Bounds on ground-state correlations in the ionic Hubbard model on the square lattice at n = 5/4

Spin-½ electrons move on an infinite two-dimensional lattice with sites A and B in each cell. Each cell's bonds, with the far end's cell offset in brackets, are A–B, B–A(1,0), B–A(0,1), B–A(1,1). Each site has four bonds.

  H = −Σ_bonds t T_ij + Σ_sites [U d_i + ε n_i],

with T_ij = Σ_σ (c†_iσ c_jσ + h.c.), n_i = n_i↑ + n_i↓ and d_i = n_i↑ n_i↓. Here t = 1 and U = 4; ε = 3 on A; ε = −3 on B. There are n = 5/4 electrons per site, or 5/2 per cell, and e is the ground-state energy per site. What can be proved about ⟨d(A00)⟩ and ⟨n(B00)⟩ and about other local means, in any ground state averaged over the translations and point symmetries of H? Sites are named by position, so B10 is site B of cell (1,0).

Bounds and proved ranges are rounded outwards (lower ends down, upper ends up). Percentages and ratios come from the printed numbers.

Averaging also over spin rotations changes none of the means bounded here. The state's expectation values (moments) have the given density, and obey four more kinds of constraint. Minimizing and maximizing a mean over all symmetric moments that do so is a semidefinite program, whose dual certifies the range.

Positivity: ⟨O†O⟩ ≥ 0 for every O on one bond, and for all linear combinations of the following. Operators are taken from windows: those of radius 0 to 3, counted in bonds, around the site B00 hold 1, 5, 13 and 25 sites. The largest supplies c_i; b_i. That of radius 1 supplies S_i; {n_i, n_i²}; c_i c_i; c†_i c_j; c_i c_j; ñ_i c_j; S_i c_j; c†_i c_j c_j; S_i S_j; c†_i c_j c_k; S_i c_l. Here a pair i, j is a bond; a triple i, j, k is any three connected sites; l is two bonds from i; ñ_i = n_i − 1; b_iσ = (2n_i,−σ − 1)c_iσ; S is the spin. Adjoints and all spin components are included. Positivity is also imposed for all O on the sites B00 A01 B01 A11. These involve 827 moments and give e ≥ −1.124.

Energy: a ground state lies below every trial state. Uncorrelated sites, filled at random so as to minimize just the on-site terms, have energy −0.25. A Hartree–Fock state (local spins up to 0.27, a net spin of 0.12 per site) gives e ≤ −1.016. Separate strips holding 7/8 of the bonds, in matrix-product states of bond dimension 50, give e ≤ −0.950. So the moments' energy is held below −1.016.

Stationarity: ⟨[H, O]⟩ = 0 for every number-conserving O. A search among O of low degree gave 21 independent equations with no new moments, raising the bound to −1.121. Examples follow. We write P_ij = c†_i↑ c†_i↓ c_j↓ c_j↑ + h.c., X_ij = Σ_σ (c†_iσ c_jσ + h.c.) n_i,−σ, Y_ij = Σ_σ (c†_iσ c_jσ + h.c.)(n_i,−σ − n_j,−σ)², S_ij = ½ c†_i σ c_j + h.c. (σ being the Pauli matrices) and R_kij = c†_k↑ c†_k↓ (c_i↓ c_j↑ + c_j↓ c_i↑) + h.c.
O = Σ_σ n_i,−σ c†_iσ c_jσ − h.c., with i = A11, j = B11, gives after merging equivalent terms
  4⟨d(A11)⟩ − ⟨n(A11) n(B11)⟩ + 4⟨S(A11)·S(B11)⟩ + 2⟨P(A11,B11)⟩ + 8⟨X(A11,B11)⟩ − 2⟨X(B11,A11)⟩ + 2⟨Y(A11,B11)⟩ + 2⟨X(A11,A12)⟩ + ⟨X(A11,A22)⟩ − ⟨n(A11) T(B01,B11)⟩ + 4⟨S(A11)·S(B01,B11)⟩ + 2⟨R(A11,B01,B11)⟩ − 0.5⟨n(A11) T(B00,B11)⟩ + 2⟨S(A11)·S(B00,B11)⟩ + ⟨R(A11,B00,B11)⟩ = 0.
Without stationarity, the moments found at the lowest and highest ⟨d(A00)⟩ make it −1.32 and 1.05.
O = Σ_σ c†_iσ c_jσ − h.c., with i = B11, j = A11, gives after merging equivalent terms
  −2⟨n(A11)⟩ + 2⟨n(B11)⟩ − 6⟨T(A11,B11)⟩ − 4⟨X(A11,B11)⟩ + 4⟨X(B11,A11)⟩ − 2⟨T(A11,A12)⟩ − ⟨T(A11,A22)⟩ + 2⟨T(B01,B11)⟩ + ⟨T(B00,B11)⟩ = 0.
Without stationarity, the moments found at the lowest and highest ⟨d(A00)⟩ make it 1.24 and −1.18.
O = Σ_σ n_i,−σ c†_iσ c_jσ − h.c., with i = B11, j = A11, gives after merging equivalent terms
  4⟨d(B11)⟩ − ⟨n(A11) n(B11)⟩ + 4⟨S(A11)·S(B11)⟩ + 2⟨P(A11,B11)⟩ − 2⟨X(A11,B11)⟩ − 4⟨X(B11,A11)⟩ + 2⟨Y(A11,B11)⟩ + 2⟨X(B01,B11)⟩ + ⟨X(B00,B11)⟩ − ⟨n(B11) T(A11,A12)⟩ + 4⟨S(B11)·S(A11,A12)⟩ + 2⟨R(B11,A11,A12)⟩ − 0.5⟨n(B11) T(A11,A22)⟩ + 2⟨S(B11)·S(A11,A22)⟩ + ⟨R(B11,A11,A22)⟩ = 0.
Without stationarity, the moments found at the lowest and highest ⟨d(A00)⟩ make it 0.95 and −0.97.

Stability: the state is a ground state of H − μN for some chemical potential μ, so ⟨O†[H − μN, O]⟩ ≥ 0. This is imposed for linear combinations of one-site operators from the window of radius 1. Since μ is unknown, they have to conserve N. For Hermitian O it is the sum rule ⟨[O, [H, O]]⟩ ≥ 0:
  O = d(A00) gives 4⟨X(A00,B00)⟩ ≥ 0;
  O = n(A00) gives 4⟨T(A00,B00)⟩ ≥ 0.

The table has the proved ranges as constraints are added, and then as some are weakened again.
constraints | ⟨d(A00)⟩ | ⟨n(B00)⟩ | seconds
single bonds and energy | 0.000 to 0.499 | 1.097 to 1.973 | <0.1
positivity and energy | 0.001 to 0.113 | 1.581 to 1.878 | 13
+ stationarity | 0.014 to 0.093 | 1.694 to 1.809 | 12
+ stability | 0.014 to 0.093 | 1.694 to 1.809 | 15
no energy ceiling | 0.000 to 0.903 | 0.617 to 1.915 | 15
no energy ceiling and no stability | 0.000 to 0.977 | 0.523 to 1.915 | 12
For ⟨d(A00)⟩, stationarity narrows the range by 29%. With no ceiling it is 11 times as wide, and there stability cuts 7.6% of the range. For ⟨n(B00)⟩, stationarity narrows the range by 61%. With no ceiling it is 11 times as wide, and there stability cuts 6.8% of the range.

With all constraints, the proved ranges are these, beside uncertified values.
mean | bonds apart | proved range | best trial state
⟨n(B00)⟩ | 0 | 1.694 to 1.809 | 1.784
⟨n(A00)⟩ | 0 | 0.691 to 0.806 | 0.716
⟨d(A00)⟩ | 0 | 0.014 to 0.093 | 0.053
⟨d(B00)⟩ | 0 | 0.702 to 0.816 | 0.795
⟨T(A00,B00)⟩ | 1 | 0.505 to 0.617 | 0.556
⟨T(A00,A01)⟩ | 2 | −0.506 to 0.166 | −0.201
⟨T(A00,A11)⟩ | 2 | −0.599 to 0.505 | −0.019
⟨S(A00)·S(B00)⟩ | 1 | −0.088 to −0.011 | −0.035
⟨S(A00)·S(A11)⟩ | 2 | −0.395 to 0.151 | 0.075
⟨S(A00)·S(A01)⟩ | 2 | −0.238 to 0.138 | 0.075
⟨n(A00) n(B00)⟩ | 1 | 1.196 to 1.357 | 1.239
⟨n(A00) n(A11)⟩ | 2 | 0.235 to 0.831 | 0.512
⟨n(A00) n(A01)⟩ | 2 | 0.319 to 0.759 | 0.493
⟨P(A00,B00)⟩ | 1 | 0.005 to 0.050 | 0.039

The sign of the spin correlation is antiferromagnetic for ⟨S(A00)·S(B00)⟩, and left open for ⟨S(A00)·S(A11)⟩ and ⟨S(A00)·S(A01)⟩. The ranges prove, for instance, ⟨n(B00)⟩ > ⟨n(A00)⟩ and ⟨d(B00)⟩ > ⟨d(A00)⟩. The energy itself is known to 14% of the 0.766 gained over the uncorrelated sites: −1.121 ≤ e ≤ −1.016.